Bounds from concavity in the t–J–V model on a chain with triangles, hexagons and five sites per cell at n = 1/2

Spin-½ electrons move on an infinite one-dimensional lattice with sites A, B, C, D and E in each cell, and the operators c are projected so that no site is doubly occupied. Each cell's bonds, with the far end's cell offset in brackets, are of four types:
  α: A–B, B–C
  β: A–C
  γ: B–D, B–E
  δ: C–D(1), E–A(1)
Coordination numbers are 3 for A and C, 4 for B, and 2 for D and E.

  H = Σ_bonds [−t T_ij + V n_i n_j + J(S_i·S_j − (1/4) n_i n_j)],

with T_ij = Σ_σ (c†_iσ c_jσ + h.c.), n_i = n_i↑ + n_i↓ and S_i the spin at i. Here t = −1, V = 3 and J = 0.4. There are n = 1/2 electrons per site, or 5/2 per cell, and e is the ground-state energy per site. What do energy bounds at other values of J prove about w = ⟨∂H/∂J⟩ per site, in any ground state at J = 0.4?

Bounds on e and w are rounded outwards (lower ones down, upper ones up). Gaps come from the printed numbers.

Here w = 0.4⟨S_i·S_j on α bonds⟩ − 0.1⟨n_i n_j on α bonds⟩ + 0.2⟨S_i·S_j on β bonds⟩ − 0.05⟨n_i n_j on β bonds⟩ + 0.4⟨S_i·S_j on γ bonds⟩ − 0.1⟨n_i n_j on γ bonds⟩ + 0.4⟨S_i·S_j on δ bonds⟩ − 0.1⟨n_i n_j on δ bonds⟩, averaged over equivalent terms. The ground state at J = 0.4 is a trial state at any other J, so e(J) ≤ e(0.4) + (J − 0.4)w. A lower bound at a larger J therefore limits w from below, and one at a smaller J from above.

Lower bounds come from Anderson's argument. In a symmetry-averaged state equivalent terms have equal means, so one cell of H − μ Σ n_i has the same mean as any cluster operator h with the same total coefficient for each type of term. That mean is at least the lowest level of h over all particle numbers. The equivalent sites are A ~ C and D ~ E. The coefficients are optimized on the sites A0 B0 C0 B1 D1, and then on A0 B0 C0 D0 E0 A1 B1 C1 D1 E1, there with T_ij and S_i·S_j allowed on further pairs, in 5 s a point. Sites are named by position, so B1 is site B of cell 1. Upper bounds are from matrix-product states of bond dimension up to 56. The gap between the two is given relative to the energy that the upper bound gains over uncorrelated sites, filled at random.

At J = 0.4, with sites numbered from 1 as listed, the coefficients on five sites, at μ = 3.75, round to
  h = 0.91 T_12 + 1.09 T_23 + T_13 + 2 T_45 + 2 T_35 + 0.65 S_1·S_2 + 0.15 S_2·S_3 + 0.4 S_1·S_3 + 0.8 S_4·S_5 + 0.8 S_3·S_5 + 1.51 n_1 n_2 + 4.29 n_2 n_3 + 2.9 n_1 n_3 + 5.8 n_4 n_5 + 5.8 n_3 n_5 − 1.66 n_1 − 5.84 n_3 − 1.61 n_2 − 2.14 n_4 − 7.5 n_5.
With 0, 1, 2, … electrons the lowest levels are about 0.00, −9.30, −11.298, −11.304, −8.02, 0.25. The proved minimum gives e ≥ [−11.3041 + 3.75 × 2.5]/5 ≥ −0.386. A separate certificate, not shown, has less rounded coefficients, and its own minimum over all particle numbers gives −0.384.

At J = 0.8, the coefficients on five sites, at μ = 3.34, round to
  h = 0.92 T_12 + 1.08 T_23 + T_13 + 2 T_45 + 2 T_35 + 0.81 S_1·S_2 + 0.79 S_2·S_3 + 0.8 S_1·S_3 + 1.6 S_4·S_5 + 1.6 S_3·S_5 + 1.48 n_1 n_2 + 4.12 n_2 n_3 + 2.8 n_1 n_3 + 5.6 n_4 n_5 + 5.6 n_3 n_5 − 1.54 n_1 − 5.14 n_3 − 1.49 n_2 − 1.85 n_4 − 6.68 n_5.
The levels are about 0.00, −8.55, −10.470, −10.462, −7.54, 0.69. The proved minimum gives e ≥ [−10.4704 + 3.34 × 2.5]/5 ≥ −0.425. A separate certificate with less rounded coefficients gives −0.423.

The table's other lower bounds, including all those on 10 sites, come from separate certificates that are not shown. Unless stated otherwise, what follows uses the better lower bound in each row.
J | lower bound, 5 sites | lower bound, 10 sites | upper bound | uncorrelated sites | gap
0 | −0.350 | −0.219 | – | – | –
0.1 | −0.358 | −0.223 | – | – | –
0.2 | −0.366 | −0.230 | −0.175 | 1.033 | 4.6%
0.3 | −0.375 | −0.239 | – | – | –
0.4 | −0.384 | −0.247 | −0.189 | 1.015 | 4.8%
0.6 | −0.404 | −0.265 | – | – | –
0.8 | −0.423 | −0.285 | −0.222 | 0.980 | 5.2%
1.2 | −0.465 | −0.326 | – | – | –
1.6 | −0.508 | −0.370 | – | – | –

The chords from J = 0.4 are:
  to 0: w ≤ (−0.189 + 0.219)/0.4 ≤ 0.075
  to 0.1: w ≤ (−0.189 + 0.223)/0.3 ≤ 0.114
  to 0.2: w ≤ (−0.189 + 0.230)/0.2 ≤ 0.205
  to 0.3: w ≤ (−0.189 + 0.239)/0.1 ≤ 0.500
  to 0.6: w ≥ (−0.265 + 0.189)/0.2 ≥ −0.380
  to 0.8: w ≥ (−0.285 + 0.189)/0.4 ≥ −0.240
  to 1.2: w ≥ (−0.326 + 0.189)/0.8 ≥ −0.172
  to 1.6: w ≥ (−0.370 + 0.189)/1.2 ≥ −0.151
So −0.151 ≤ w ≤ 0.075, from J = 1.6 and 0. The trial state has −0.075 (uncertified). With five sites the range is −0.266 to 0.403. The short chord to 0.6 is not the best, and over so small a step the gap 0.058 amounts to 0.29 in w.

At J = 0.2 the best chords go to 1.6 and 0: w ≥ (−0.370 + 0.175)/1.4 ≥ −0.140 and w ≤ (−0.175 + 0.219)/0.2 ≤ 0.220, against −0.068 in the trial state.
At J = 0.8 the best chords go to 1.6 and 0: w ≥ (−0.370 + 0.222)/0.8 ≥ −0.185 and w ≤ (−0.222 + 0.219)/0.8 ≤ −0.003, against −0.087 in the trial state.
These two ranges overlap, so they do not prove that w changes at all. Concavity also fills in the table: e(0.5) is at least the average of −0.247 and −0.265, so at least −0.256, and at most −0.189 + 0.1 × (0.075) ≤ −0.181.